The transverse-field Ising model on a 10-site fragment of the face-centred cubic lattice, at Γ = 4

With Pauli matrices on 10 sites, H = C − Γ Σ Xᵢ and C = Σ J ZᵢZⱼ over 15 bonds:
J = 1 on 1–3, 1–4, 2–5, 3–4, 4–5, 4–8, 4–9, 5–6, 5–8, 5–9, 6–9, 7–8, 8–9, 8–10, 9–10
Bound the lowest energy E₀.

Bounds are rounded outwards (lower ones down, upper ones up), and the values g(b) are rounded down before they are summed. Errors come from the printed bounds.

C is least, −7, in 30 configurations, such as {1,3,5,8,9} down, which frustrates 1–3, 5–8, 5–9, 8–9. So −7 − 10×4 = −47 ≤ E₀ ≤ −40, the energy with every X = 1. Give each site half of its bonds' energy, of size at most ½Σ|J|. Xᵢ anticommutes with that, so E₀ ≥ −2×√(4² + 0.5²) − 4×√(4² + 1²) − 4×√(4² + 2.5²) ≥ −43.423.

No off-diagonal element is positive, so E₀ ≥ min Hψ/ψ over configurations, for any ψ > 0 (Barta). Take ψ = r^(C/2) with r = 0.896. If flipping site i raises C by 2bᵢ, then Hψ/ψ = Σ g(bᵢ) with g(b) = −b/2 − 4×0.896ᵇ, which is at least −4.81 at b = 5, −4.378 at 3, −4.212 at 2, −4.084 at 1, −4 at 0, −3.965 at −1, −3.983 at −2, −4.061 at −3, −4.427 at −5. The worst configuration at each value of C:
C | configurations | down spins of the worst | Hψ/ψ
−7 | 30 | {1,3,5,8,9} | g(5) + 2g(2) + 5g(1) + 2g(0) ≥ −41.654
−5 | 108 | {1,2,6,8} | g(5) + 2g(2) + 3g(1) + 2g(0) + 2g(−1) ≥ −41.416
−3 | 196 | {2,4,6,7} | g(5) + g(2) + 3g(1) + 2g(0) + 2g(−1) + g(−2) ≥ −41.187
−1 | 234 | {2,6,8} | g(5) + g(2) + 3g(1) + g(0) + g(−1) + 2g(−2) + g(−3) ≥ −41.266
1 | 188 | {1,5} | g(5) + g(2) + g(1) + 2g(0) + 2g(−1) + g(−2) + 2g(−3) ≥ −41.141
3 | 120 | {5,7} | g(5) + 2g(1) + g(0) + g(−1) + 3g(−2) + 2g(−3) ≥ −41.014
5 | 72 | {5} | g(5) + g(1) + g(0) + g(−1) + 3g(−2) + 3g(−3) ≥ −40.991
7 | 36 | {1,2,7} | g(2) + 2g(1) + g(0) + 2g(−2) + 3g(−3) + g(−5) ≥ −40.956
9 | 22 | {1,2} | g(2) + g(1) + g(0) + g(−1) + 2g(−2) + 2g(−3) + 2g(−5) ≥ −41.203
11 | 12 | {1} | g(2) + g(0) + 2g(−1) + 2g(−2) + g(−3) + 3g(−5) ≥ −41.45
13 | 4 | {2} | g(1) + g(−1) + 4g(−2) + g(−3) + 3g(−5) ≥ −41.323
15 | 2 | {} | 2g(−1) + 4g(−2) + 4g(−5) ≥ −41.57
So Barta's bound is E₀ ≥ −41.654.

The eigenvector certifies −40.81289 ≤ E₀ ≤ −40.81288. It has mean X ≈ 0.98, and weight ≈ 0.064 on the 30 minima of C. Optimized Barta and Rayleigh bounds, with sizes counted after symmetry, and errors from that upper end relative to the 0.81288 that it gains below −40:
  log ψ ∝ C (1 parameter): −41.637 (101%) and −40.8069 (0.74%)
  a weight per bond (9 parameters): −41.320 (62%) and −40.8087 (0.51%)
  + ZᵢZⱼ at distance 2 (18 parameters, 0.1 s): −40.876 (7.8%) and −40.81279 (0.011%)
  + all ZᵢZⱼ (22 parameters): −40.860 (5.8%) and −40.81284 (<0.01%)
  + any function of each bᵢ (31 parameters, 0.1 s): −40.8208 (0.97%) and −40.81287 (<0.01%)
Minimizing ⟨H⟩ subject only to ⟨O†O⟩ ≥ 0 needs no enumeration. It gives −40.826 (1.6%; 72 moments) with O spanned by 1 and single Paulis, −40.826 (1.6%; 152 moments) with bond ZZ too and −40.81293 (<0.01%; 790 moments, 0.6 s) with all bond strings.

The two simple lower bounds at other fields, each retuned, with wC shared out among the sites and the rest bounded by C's minimum:
Γ | w | anticommutation ≥ | r | Barta ≥ | E₀ ≤
0.25 | 0.05 | −9.30 | 0.554 | −8.37 | −7.80
1 | 0.3 | −16.10 | 0.734 | −13.97 | −12.55
3 | 0.85 | −34.29 | 0.869 | −32.06 | −31.04
10 | 1 | −101.46 | 0.9535 | −100.74 | −100.35